Width of the third band of the optical superlattice 4 cos 2x − 8 cos 4x + 8 cos 6x

An atom on the infinite line has H = −d²/dx² + V with V = 4 cos 2x − 8 cos 4x + 8 cos 6x, of period π, in recoil units. Bound the width of band 3, counting the lowest as 1.

Bounds are rounded outwards (lower ones down, upper ones up). Percentages, and bounds on the width for this V, come from the printed numbers.

V is even, so by Floquet theory gap n lies between the levels aₙ and bₙ that grow out of cos nx and sin nx. Band 3 runs from max(a₂, b₂) to min(a₃, b₃), and bounding all four as below shows that these are b₂ and b₃. Adding the amplitudes gives V ≥ v = −20.

b₂ is the lowest level among sin 2x, sin 4x, sin 6x, …, where
V sin 2x = 4 sin 2x − 2 sin 4x − 4 sin 6x + 4 sin 8x
V sin 4x = −2 sin 2x + 2 sin 6x − 4 sin 8x + 4 sin 10x
V sin 6x = −4 sin 2x + 2 sin 4x + 2 sin 8x − 4 sin 10x + 4 sin 12x
V sin 8x = 4 sin 2x − 4 sin 4x + 2 sin 6x + 2 sin 10x − 4 sin 12x + 4 sin 14x
Twice the mean of f(H − E)g, for f and g up to sin 8x, is the matrix

  [8 − E, −2, −4, 4]
  [−2, 16 − E, 2, −4]
  [−4, 2, 36 − E, 2]
  [4, −4, 2, 64 − E]

At E = 6.9 its pivots in Gaussian elimination (exact in sign) are 1.10, 5.46, 9.47 and −0.420. As one is negative, min–max gives b₂ < 6.9. On the omitted waves H − E ≥ q² + v − E, where q ≥ 10 is the wave number. So the Schur complement is at least the matrix minus Σ uuᵀ/(q² + v − E), with u each wave's column of couplings. For the lower bound take E = 6.89:

omitted | u | denominator
sin 10x | (0, 4, −4, 2) | 100 − 20 − 6.89 = 73.11
sin 12x | (0, 0, 4, −4) | 144 − 20 − 6.89 = 117.11
sin 14x | (0, 0, 0, 4) | 196 − 20 − 6.89 = 169.11

The entries that change are
(2, 2): 9.11 − 16/73.11 ≈ 8.891
(2, 3): 2 + 16/73.11 ≈ 2.219
(2, 4): −4 − 8/73.11 ≈ −4.109
(3, 3): 29.11 − 16/73.11 − 16/117.11 ≈ 28.755
(3, 4): 2 + 8/73.11 + 16/117.11 ≈ 2.246
(4, 4): 57.11 − 4/73.11 − 16/117.11 − 16/169.11 ≈ 56.824

The pivots become 1.11, 5.29, 9.63 and 0.789. As none is negative, b₂ ≥ 6.89.

b₃ is the second level among sin x, sin 3x, sin 5x, …, where
V sin x = −2 sin x + 6 sin 3x − 8 sin 5x + 4 sin 7x
V sin 3x = 6 sin x − 4 sin 3x + 2 sin 5x − 4 sin 7x + 4 sin 9x
V sin 5x = −8 sin x + 2 sin 3x + 2 sin 7x − 4 sin 9x + 4 sin 11x
V sin 7x = 4 sin x − 4 sin 3x + 2 sin 5x + 2 sin 9x − 4 sin 11x + 4 sin 13x
Up to sin 7x the matrix is

  [−1 − E, 6, −8, 4]
  [6, 5 − E, 2, −4]
  [−8, 2, 25 − E, 2]
  [4, −4, 2, 49 − E]

At E = 8.37 its pivots are −9.37, 0.472, 2.80 and −4.69. As two are negative, b₃ < 8.37. For the lower bound take E = 8.18:

omitted | u | denominator
sin 9x | (0, 4, −4, 2) | 81 − 20 − 8.18 = 52.82
sin 11x | (0, 0, 4, −4) | 121 − 20 − 8.18 = 92.82
sin 13x | (0, 0, 0, 4) | 169 − 20 − 8.18 = 140.82

The entries that change are
(2, 2): −3.18 − 16/52.82 ≈ −3.4829
(2, 3): 2 + 16/52.82 ≈ 2.3029
(2, 4): −4 − 8/52.82 ≈ −4.1515
(3, 3): 16.82 − 16/52.82 − 16/92.82 ≈ 16.3447
(3, 4): 2 + 8/52.82 + 16/92.82 ≈ 2.3238
(4, 4): 40.82 − 4/52.82 − 16/92.82 − 16/140.82 ≈ 40.4583

The pivots become −9.18, 0.439, 3.80 and 2.54. As only one is negative, b₃ ≥ 8.18.

So 1.28 ≤ b₃ − b₂ ≤ 1.48. With other numbers of waves in each sector:

waves | b₂ | b₃ | uncertainty/width | time
2 | [5.9, 7.6] | [4.9, 8.8] | 418% | 2 ms
3 | [6.77, 7.11] | [8.15, 8.42] | 46% | 2 ms
4 | [6.8931, 6.8985] | [8.18, 8.37] | 15% | 2 ms
5 | [6.8931, 6.8985] | [8.2326, 8.2341] | 0.52% | 2 ms
6 | [6.89379, 6.89421] | [8.23281, 8.23361] | 0.091% | 2 ms
7 | [6.8938363, 6.8938420] | [8.23289, 8.23304] | 0.012% | 4 ms
8 | [6.8938364, 6.8938393] | [8.23290678, 8.23290717] | 0.00025% | 2 ms

The width therefore lies in [1.33906748, 1.33907077], about 27% of the free value 9 − 4.

A band's Wannier function is centred on x = 0 if its two edges have the same parity, and on π/2 otherwise (Kohn, Zak). Certified with up to 24 waves, and rounded outwards:

band | bottom | top | centre
1 | a₀ ≥ −7.4093 | b₁ ≤ −7.4046 | π/2
2 | a₁ ≥ 2.3834 | a₂ ≤ 2.6547 | 0
3 | b₂ ≥ 6.8938 | b₃ ≤ 8.2330 | 0
4 | a₃ ≥ 12.0391 | b₄ ≤ 15.3424 | π/2
5 | a₄ ≥ 18.7555 | a₅ ≤ 24.8902 | 0

Changing one amplitude:

amplitude of cos 6x | width of band 3
−8 | [0.623, 0.624]
0 | [1.77, 1.78]
4 | [2.62, 2.63]
8 | [1.33, 1.34]
16 | [0.343, 0.344]
24 | [0.103, 0.104]